Building the Kantorovich potential of three electrons on 9 sites of a triangular lattice

A finite lattice model has three electrons, at most one per site. Along two unit vectors at 60°, the sites are A (0,0), B (1,0), C (2,0), D (0,1), E (1,1), F (2,1), G (0,2), H (1,2), J (2,2):

  A B C
   D E F
    G H J

The Coulomb pair energy 60/r is rounded to w = 60, 35, 30, 23, 17 at squared distances r² = 1, 3, 4, 7, 12. The mean occupations are ρ = A 0.4, B 0.4, C 0.4, D 0.3, E 0.25, F 0.25, G 0.4, H 0.2, J 0.4. A plan is a mixture of configurations (lists of occupied sites) with these means, and V is the least mean repulsion of any plan. No quantum state with these occupations has less.

The pair energies are
   B  C  D  E  F  G  H  J
A 60 30 60 35 23 30 23 17
B    60 60 60 35 35 30 23
C       35 60 60 30 35 30
D          60 30 60 35 23
E             60 60 60 35
F                35 60 60
G                   60 30
H                      60

Given any potential u on the sites, call a configuration's repulsion minus its sum of u its net energy. If c is the lowest of the 84 net energies, averaging gives V ≥ c + Σ u_i ρ_i. Start from the Hartree potential Σ_{j≠i} w_ij ρ_j, rounded: u = A 92, B 119, C 108, D 125, E 145, F 121, G 104, H 124, J 83. The lowest is CDH, with c = 105 − 108 − 125 − 124 = −252, so V ≥ −252 + 331.2 = 79.2.

If every lowest configuration has at most k electrons in a set S, but ρ(S) > k, raising u on S by δ gains δ(ρ(S) − k), until a fuller configuration ties. Each step scans many sets for an S with a large gain. It lists the configurations that are lowest, then one that ties with them soonest and its present net energy.
1. S = ABCGJ has ρ = 2 but gets 1 from CDH. BFG has 2 there, at 105 − 119 − 121 − 104 = −239, so δ = 13. Now u = (105, 132, 121, 125, 145, 121, 117, 124, 96), c = −265, V ≥ 92.2.
2. S = ABCDEGJ has ρ = 2.55 but gets 2 from BFG, CDH. AEJ has 3 there, at 87 − 105 − 145 − 96 = −259, so δ = 6. Now u = (111, 138, 127, 131, 151, 121, 123, 124, 102), c = −277, V ≥ 95.5.
3. S = ABD has ρ = 1.1 but gets 1 from AEJ, BFG, CDH. BDH has 2 there, at 125 − 138 − 131 − 124 = −268, so δ = 9. Now u = (120, 147, 127, 140, 151, 121, 123, 124, 102), c = −286, V ≥ 96.4.
4. S = ABCDEG has ρ = 2.15 but gets 2 from AEJ, BDH, BFG, CDH. ACG has 3 there, at 90 − 120 − 127 − 123 = −280, so δ = 6. Now u = (126, 153, 133, 146, 157, 121, 129, 124, 102), c = −298, V ≥ 97.3.
5. S = ABCDFJ has ρ = 2.15 but gets 2 from ACG, AEJ, BDH, BFG, CDH. BDF has 3 there, at 125 − 153 − 146 − 121 = −295, so δ = 3. Now u = (129, 156, 136, 149, 157, 124, 129, 124, 105), c = −304, V ≥ 97.75.
6. S = BCE has ρ = 1.05 but gets 1 from ACG, AEJ, BDF, BDH, BDJ, BFG, CDH. BEJ has 2 there, at 118 − 156 − 157 − 105 = −300, so δ = 4. Now u = (129, 160, 140, 149, 161, 124, 129, 124, 105), c = −308, V ≥ 97.95.
7. S = ABCFHJ has ρ = 2.05 but gets 2 from ACG, AEJ, BDF, BDH, BDJ, BEJ, BFG, CDH. ACH has 3 there, at 88 − 129 − 140 − 124 = −305, so δ = 3. Now u = (132, 163, 143, 149, 161, 127, 129, 127, 108), c = −314, V ≥ 98.1.
8. S = CFJ has ρ = 1.05 but gets at most 1 from ACG, ACH, AEJ, BDF, BDH, BDJ, BEJ, BFG, CDH. CDJ has 2 there, at 88 − 143 − 149 − 108 = −312, so δ = 2. Now u = (132, 163, 145, 149, 161, 129, 129, 127, 110), c = −316, V ≥ 98.2.

The lowest configurations can now be mixed into ρ, and such a plan attains the bound:
probability | configuration | repulsion | sum of u
0.25 | BFG | 35 + 35 + 35 = 105 | 421
0.2 | AEJ | 35 + 17 + 35 = 87 | 403
0.15 | ACG | 30 + 30 + 30 = 90 | 406
0.15 | CDH | 35 + 35 + 35 = 105 | 421
0.1 | BDJ | 60 + 23 + 23 = 106 | 422
0.05 | ACH | 30 + 23 + 35 = 88 | 404
0.05 | BEJ | 60 + 23 + 35 = 118 | 434
0.05 | CDJ | 35 + 30 + 23 = 88 | 404
Hence V = 0.25·105 + 0.2·87 + 0.15·90 + 0.15·105 + 0.1·106 + 0.05·88 + 0.05·118 + 0.05·88 = 98.2, which is 67.1 below the mean field, Σ_{i<j} w_ij ρ_i ρ_j = 165.3. Relative to that 67.1, the gap was 28% initially, 4.0% after step 2, 1.3% after step 4, 0.37% after step 6 and 0.15% after step 7.

Since c doesn't depend on ρ, the same u is a tangent bound for every other density:
charge moved | tangent bound | exact | an optimal plan
0.05 from H to C | 98.2 + 0.05·18 = 99.1 | 99.1 | 0.2 ACG + 0.2 BFG + 0.15 AEJ + 0.1 BEJ + 0.1 CDH + 0.1 CDJ + 0.05 ACH + 0.05 BDF + 0.05 BDJ
0.2 from D to C | 98.2 − 0.2·4 = 97.4 | 100.2 | 0.25 BFG + 0.2 ACH + 0.15 ACG + 0.15 BEJ + 0.1 CDJ + 0.1 CEJ + 0.05 ACJ
0.2 from H to G | 98.2 + 0.2·2 = 98.6 | 100.7 | 0.35 ACG + 0.25 BFG + 0.15 DEJ + 0.1 BDJ + 0.05 AEJ + 0.05 BEJ + 0.05 CDJ
0.2 from J to H | 98.2 + 0.2·17 = 101.6 | 102.5 | 0.25 BFG + 0.2 CDH + 0.15 ACG + 0.15 AEJ + 0.1 BDH + 0.05 ACH + 0.05 AEH + 0.05 BEJ